Heat-bath dynamics of a solid-on-solid interface between two walls

Each site of an infinite chain has a height from 0 to 4. There may be no step of size 2, no step of size 3 and no step of size 4. A configuration's weight has a factor 2 for each step of size 1. At rate 1 each site is redrawn given all the others. Bound the generator's gap Δ in equilibrium.

All bounds are rounded outwards (lower ones down, upper ones up). The percentage width comes from the printed bounds, as does the factor after “at least”, which is rounded down.

Minus the generator is H = Σhᵢ, with projectors hᵢ = 1 − (conditional average over site i). In each context, with a dot for that site, the odds of 0:1:2:3:4 are
1:4:0:0:0 in 0·0
1:1:0:0:0 in 0·1 1·0
4:1:4:0:0 in 1·1
0:1:1:0:0 in 1·2 2·1
0:4:1:4:0 in 2·2
0:0:1:1:0 in 2·3 3·2
0:0:4:1:4 in 3·3
0:0:0:1:1 in 3·4 4·3
0:0:0:4:1 in 4·4
Elsewhere its value is forced.
The moves connect all fillings of 4 or more sites, so only constants are invariant.

H² is H plus anticommutators, and only nearby ones can be negative. They obey {hᵢ,hⱼ} ≥ −c(hᵢ + hⱼ), with c the largest canonical correlation below 1 between the two sites, given the rest. The leading cases, one for each nonzero value:
context | joint weights | c²
0··0 | [[1,4,0,0,0], [4,4,0,0,0], [0,0,0,0,0], [0,0,0,0,0], [0,0,0,0,0]] | 12²/(5·8·5·8) = 9/100
0··1 | [[1,1,0,0,0], [4,1,4,0,0], [0,0,0,0,0], [0,0,0,0,0], [0,0,0,0,0]] | 37/180
0··2 | [[0,1,0,0,0], [0,1,1,0,0], [0,0,0,0,0], [0,0,0,0,0], [0,0,0,0,0]] | 1²/(1·2·2·1) = 1/4
So c ≤ 1/2: H² ≥ (1 − 2c)H just fails.

The transfer matrix on 0, 1, 2, 3, 4 is [[1,2,0,0,0], [2,1,2,0,0], [0,2,1,2,0], [0,0,2,1,2], [0,0,0,2,1]]. From (x + 1)(x − 1)(x − 3)(x² − 2x − 11) = 0 its top eigenvalue is 1 + 2√3, with eigenvector (1, 1.732, 2, 1.732, 1). Unrounded, these give P(00) = 0.0187, P(01) = 0.0647, P(10) = 0.0647, P(11) = 0.0560, P(12) = 0.129, P(21) = 0.129, P(22) = 0.0747, P(23) = 0.129, P(32) = 0.129, P(33) = 0.0560, P(34) = 0.0647, P(43) = 0.0647, P(44) = 0.0187, which add up to 1 before rounding.

Upper bounds. A test function Σₓe^(ikx)uₓ gives Δ ≤ f/S, its Dirichlet form over its variance, per site. Below, [w] is 1 where the string w occurs and 0 elsewhere. For u = height at k = 0, f sums probability × rate × |change|² over one direction of each move that contributes: 0(1→0)0 0.016727 × 1/5 × 1; 0(1→0)1 0.014486 × 1/2 × 1; 1(1→0)0 0.014486 × 1/2 × 1; 1(1→0)1 0.012545 × 4/9 × 1; 1(2→0)1 0.050180 × 4/9 × 4; 1(2→1)1 0.050180 × 1/9 × 1; 1(2→1)2 0.028972 × 1/2 × 1; 2(2→1)1 0.028972 × 1/2 × 1; 2(2→1)2 0.016727 × 4/9 × 1; 2(3→1)2 0.066907 × 4/9 × 4; 2(3→2)2 0.066907 × 1/9 × 1; 2(3→2)3 0.028972 × 1/2 × 1; 3(3→2)2 0.028972 × 1/2 × 1; 3(3→2)3 0.012545 × 4/9 × 1; 3(4→2)3 0.050180 × 4/9 × 4; 3(4→3)3 0.050180 × 1/9 × 1; 3(4→3)4 0.014486 × 1/2 × 1; 4(4→3)3 0.014486 × 1/2 × 1; 4(4→3)4 0.0041817 × 4/5 × 1. S is the Fourier sum of the covariances at all distances, and both come from unrounded values. The best few distinct bounds from each length of string, with k the best multiple of π/2 or π/3 for each u:
u | mean | covariance at distance 0, 1, … | k | S | f | Δ ≤
height | 2.00 | 1.17, 0.779, 0.524 | 0 | 5.921 | 0.4281 | 0.0724
[0] − [3] | −0.167 | 0.306, 0.0469, 0.106 | 0 | 0.876 | 0.141 | 0.161
[0] − [4] | 0 | 0.167, 0.0373, 0.0418 | 0 | 0.478 | 0.0914 | 0.192
[1] − [3] | 0 | 0.500, 0.112, 0.125 | 0 | 1.43 | 0.250 | 0.175
[01] | 0.0647 | 0.0605, −0.00418, 0.00880 | 0 | 0.08743 | 0.03122 | 0.358
[12] | 0.129 | 0.113, −0.0167, 0.00923 | π | 0.1873 | 0.1230 | 0.657
Optimizing u on 2, 3, 4 sites (8, 22, 60 parameters, 0.04 s) gives Δ ≤ 0.0708, 0.0685, 0.0678 at k = 0.

Lower bounds. Let εₘ be the least nonzero level of m consecutive terms with the worst fixed boundary. Terms more than 1 apart commute, so their products are ≥ 0, and ‖h‖ ≤ 1. Squaring the block and adding its translates, as Knabe did, then gives Δ ≥ (mεₘ − 1)/(m − 1), which no length below makes positive. Gosset and Mozgunov's weights j(m + 1 − j) on the terms give (35/32)(ε₅ − 1/7) at m = 5. A semidefinite program also looks for a γ for which H² − γH splits into positive m-term pieces and positive distant products, so Δ ≥ γ.
m | largest matrix | εₘ ≥ | that boundary | Gosset–Mozgunov | unknowns in the program | γ | seconds
2 | 7 | 1/2 | 0…2 | none | 19 | none | 0.04
3 | 19 | 0.2928 | 0…3 | none | 193 | none | 0.08
4 | 51 | 0.1909 | 0…4 | none | 1551 | none | 1
5 | 139 | 0.1605 | 2…2 | 0.0192 | – | not run | 0.1

So 0.0192 ≤ Δ ≤ 0.0678, a width of 72% of the upper bound. The level ε₅ exceeds Δ by a factor of at least 2.3.